Sums of squares for the gap of a qubit chain with a matrix-product ground state

On an infinite chain with the states |0⟩, |1⟩, Ω has amplitudes ⋯A(s₁)A(s₂)⋯, where
A(0) = [[1,2], [−1,2]]
A(1) = [[2,−1], [−1,−2]]
In H = Σhᵢ, each h projects 3 adjacent sites on the kernel of their density matrix in Ω. Bound the bulk gap Δ.

All bounds are rounded outwards (lower ones down, upper ones up). The percentage width comes from the printed bounds, as does the percentage after “at least”, which is rounded down.

The entries of A(s₁)A(s₂)A(s₃) give the 3-site states that occur in Ω:
(1,1): −7|000⟩ − 8|001⟩ + 5|010⟩ + 5|011⟩ + |100⟩ + 4|101⟩ + 5|110⟩ + 10|111⟩
(1,2): 10|000⟩ − 11|001⟩ − 10|010⟩ + 10|011⟩ + 10|100⟩ − 7|101⟩ + 10|110⟩ − 5|111⟩
(2,1): −5|000⟩ − 8|001⟩ − |010⟩ − 5|011⟩ + 7|100⟩ + 8|101⟩ − 5|110⟩ − 5|111⟩
(2,2): −2|000⟩ − |001⟩ − 14|010⟩ + 10|011⟩ − 10|100⟩ + 11|101⟩ + 10|110⟩ − 10|111⟩
They span 4 of 8 dimensions. Products of length 2 span all 2×2 matrices and 3 sites have exactly 4 zero-energy states. So on any longer stretch those differ only by their end indices, and Ω is the infinite chain's only one. The range of h is the orthogonal complement, spanned by these vectors:
|011⟩ − |110⟩
|000⟩ − 3|001⟩ − |011⟩ − 3|100⟩ − |101⟩ − |110⟩
5|010⟩ + 2|011⟩ + |110⟩ − 4|111⟩
8|000⟩ + |001⟩ − |011⟩ + |100⟩ + 7|101⟩ + 4|111⟩

The transfer map E(X) = ΣA(s)XA(s)ᵀ is [[5,0,0,5], [−3,−2,−1,6], [−3,−1,−2,6], [2,0,0,8]] on X₁₁,X₁₂,X₂₁,X₂₂. From (x + 3)(x + 1)(x − 3)(x − 10) = 0 its top eigenvalue is λ = 10, with left eigenvector L = diag(2, 5) and right R = [[13,3], [3,13]]. The next in modulus is 3, so the correlation length is 0.831.

One site has density matrix [[419,−177], [−177,491]]/910. A single mode Σₓe^(ikx)(Oₓ − ⟨O⟩)Ω is orthogonal to Ω, so Δ is at most its energy f/S, where f and S are the Fourier sums over all x of ⟨O₀†HOₓ⟩ and of the connected Cₓ = ⟨O₀†Oₓ⟩. Cₓ and S come from unrounded values. Leaving out each O that repeats a bound:
O | ⟨O⟩ | C₀, C₁, C₂ | f | k | S | Δ ≤
|0⟩⟨0| | 419/910 | 0.248, −0.0411, 0.0198 | 0.444 − 0.0605 cos k + 0.0248 cos 2k | π | 0.382 | 1.39
|0⟩⟨1| | −177/910 | 0.502, 0.0583, 0.0167 | 0.958 + 0.175 cos k − 0.00133 cos 2k | 0 | 0.663 | 1.71
|1⟩⟨0| | −177/910 | 0.423, 0.0583, 0.0167 | 0.880 + 0.160 cos k − 0.00251 cos 2k | 0 | 0.584 | 1.78
Optimizing a plane wave of one tensor B that replaces the A's on 1, 2, 3, 4, 5, 6 sites (4, 8, 16, 32, 64, 128 parameters, 0.1 s) gives Δ ≤ 0.802345, 0.802345, 0.802344, 0.802344, 0.802344, 0.802344 at k = π.

A short certificate, checked exactly, is M = 0.5{h₁,h₂} + 0.5{h₂,h₃} + {h₁,h₃} + 0.1h₁ + 0.03h₂ + 0.13h₃ ≥ 0, with h² = h. The anticommutators have total weight 1 at each distance up to 2, as in H², and farther terms commute and have products ≥ 0. So the translates of M add up to at most H² − 0.74H, and Δ ≥ 0.74.

Lower bounds. Let εₘ be the least nonzero level of m consecutive terms with open ends. Terms more than 2 apart commute, so their products are ≥ 0, and ‖h‖ ≤ 1. Squaring the block and adding its translates, as Knabe did, then gives Δ ≥ (mεₘ − 2²)/(m − 2). Gosset and Mozgunov's weights j(m + 1 − j) on the terms give (16/13)(ε₇ − 31/48) at m = 7. More flexibly, a semidefinite program makes Σᵢⱼhᵢhⱼ/(m − |i − j|) − γΣhᵢ/m + Y⊗1 − 1⊗Y ≥ 0 on the block, where Y acts on the excited states of m − 1 terms, within each class of strings that they connect. Over all translates Y cancels and only distant products are missing, so H² ≥ γH and Δ ≥ γ.
m | largest matrix | εₘ ≥ | Knabe | Gosset–Mozgunov | unknowns in Y | γ | seconds
3 | 32 | 0.8877 | none | none | 78 | 0.802257 | 0.02
4 | 64 | 0.8731 | none | none | 406 | 0.802288 | 0.1
5 | 128 | 0.8544 | 0.0906 | none | 1830 | 0.802338 | 2
6 | 256 | 0.8461 | 0.269 | 0.0683 | – | not run | 0.03
7 | 512 | 0.8364 | 0.370 | 0.234 | – | not run | 0.2

What mattered at m = 5. Each version of that inequality is limited by a worst block state (uncertified), whose products at distance 0, 1, … add up to about the best γ, in units of its energy. With Y = 0 it has 22, 6, 44, 6, 22% of its energy on successive terms, whereas Y forces equal shares.
version | products by distance | γ
Y = 0 | 1.000, −0.023, −0.211, ≈0, ≈0 | 0.766
no products beyond distance 2 | 1.000, −0.019, −0.179 | 0.802320
full | 1.000, −0.019, −0.179, ≈0, ≈0 | 0.802338

So 0.802338 ≤ Δ ≤ 0.802344, a width of under 0.001% of the upper bound. The level ε₇ exceeds Δ by at least 4.2%. A ring of 14 sites has gap 0.802343 (uncertified).